Seven protons in the 0h9/2 shell with an attraction in J = 6 pairs alone: bounds on the ground state

Seven protons occupy one j = 9/2 orbit, a finite basis of 10 states. In MeV,
H = −n₆,
where n_J counts the pairs of angular momentum J = 0, 2, …, 8. The lowest level thus has as many J = 6 pairs as its quantum numbers permit. Bound E, the lowest of the ten levels with any total spin I.

After allowing for any numerical error, bounds are rounded outwards (lower ones down, upper ones up). Gaps and percentages come from the printed numbers.

⟨H⟩ depends only on the mean n_J ≥ 0, so minimizing it under any conditions that every state obeys bounds E from below. There are 7·6/2 = 21 pairs, so E ≥ 21·(−1) = −21. That minimum has n₆ = 21.

The square of the rank-k multipole operator (k = 1, …, 9) can't be negative. Recoupled into pairs, it is G_k = 7 + 2 Σ R_k(J) n_J ≥ 0, with R_k(J) = −10{9/2 9/2 J; 9/2 9/2 k} (a 6j symbol). The three holes form pairs too. In a channel of w = 2J + 1 states, reordering the operators counts h_J = n_J + w(1 − 2·7/10) ≥ 0 of them, so n₀ ≥ 2/5, n₂ ≥ 2, n₄ ≥ 18/5, n₆ ≥ 26/5 and n₈ ≥ 34/5. With v particles unpaired (the seniority), the quasi-spin Casimir gives n₀ = (7 − v)(5 − v)/20. The levels divide into 1 with v = 1 and 9 with v = 3, so n₀ ≤ 6/5.

Of these 15 inequalities the minimum violates seven. Each step imposes the violated one that raises the bound most. Only the closest runners-up are named.
1. Imposing n₈ ≥ 34/5 gives E ≥ −14.20, at n₆ = 71/5 and n₈ = 34/5. In its place, G₂ (which was −13) would give −16.50, G₆ (which was −11) would give −17.19 and n₄ ≥ 18/5 would give −17.40.
2. Imposing n₄ ≥ 18/5 gives E ≥ −10.60, at n₄ = 18/5, n₆ = 53/5 and n₈ = 34/5. In its place, G₂ (which was −9.2) would give −11.09, G₆ (which was −6.3) would give −12.01 and n₂ ≥ 2 would give −12.20.
3. Imposing n₂ ≥ 2 gives E ≥ −8.60, at n₂ = 2, n₄ = 18/5, n₆ = 43/5 and n₈ = 34/5. In its place, G₂ (which was −5.6) would give −8.70.
4. Imposing n₀ ≥ 2/5 gives E ≥ −8.20, at n₀ = 2/5, n₂ = 2, n₄ = 18/5, n₆ = 41/5 and n₈ = 34/5. In its place, G₂ (which was −1.1) would give −8.24.
Now all 15 hold. The linear program's multipliers give a certificate, in which no term after the first is negative in this sector. Using Σ n_J = 21,
H = −8.2 + h₈ + h₄ + h₂ + h₀ ≥ −8.2.
Leaving out one group at a time, the linear program falls to −9.58 without the hole pairs, and can spare seniority, the even-rank G_k or the odd-rank G_k.

Trial states in this sector bound E from above. The one of seniority 1, with n_J ≈ 1.20, 2.25, 4.05, 5.85, 7.65, gives E ≤ −5.84. The best vector in 10 determinants (5 ms), with n_J ≈ 0.65, 2.29, 3.92, 7.31, 6.83, gives E ≤ −7.30. The best vector's excess of 0.90 MeV over −8.20 comes from the certificate's terms (multiplier times value in the unrounded state), led by 1·0.325 for h₄ (36%), 1·0.290 for h₂ (32%), 1·0.247 for h₀ (27%) and 1·0.0321 for h₈ (4%). The other 1% is rounding.

For O of the form a†a†a† (T1) or a†a†a (T2), the three-body terms of O†O + OO† ≥ 0 cancel, which leaves 22 matrix conditions on the n_J, of size ≤ 5. Step 4 violates five, above all T2 at rank 7/2. That one implies 233 n₀ + 220 n₂ + 62 n₄ − 102 n₆ − 3 n₈ ≥ 0, where step 4 has −100, and this cut alone gives −7.91. With all 22, a minimum (uncertified) has n_J ≈ 0.59, 2.17, 3.60, 7.84, 6.80.
conditions | E ≥ | gap | time
sum rules | −21.00 | 1114% | <1 ms
linear program | −8.20 | 73% | <1 ms
+ T1 | −8.20 | 73% | 10 ms
+ T2 | −7.85 | 45% | 30 ms
Gaps to the upper bound are shares of the 1.23 MeV of binding below −6.07, the mean energy of all states. So −7.85 ≤ E ≤ −7.30 MeV, with the lower bound from the T2 row, whose own certificate isn't printed.

At fixed I, Σ J(J + 1) n_J is fixed too, and each spin gets its own two lower bounds and upper bound. Here are eight of them.
I | levels | linear program | + T1, T2 | E ≤
3/2 | 1 | −6.87 | −6.73 | −6.01
5/2 | 1 | −7.01 | −6.87 | −6.77
7/2 | 1 | −7.20 | −7.07 | −5.20
9/2 | 2 | −7.56 | −7.54 | −7.30
11/2 | 1 | −7.76 | −7.61 | −5.53
13/2 | 1 | −8.12 | −7.55 | −5.97
15/2 | 1 | −7.80 | −7.38 | −7.10
17/2 | 1 | −7.24 | −7.14 | −5.71
The ground state lies at or below −7.30. Run on all 9 possible spins, listed or not, the linear program leaves 9/2 ≤ I ≤ 15/2 for it, the least bound among the rest being −7.24 at I = 17/2. Adding T1 and T2 excludes no more. The least of all the spins' bounds, at I = 11/2, sharpens the result to E ≥ −7.61 MeV.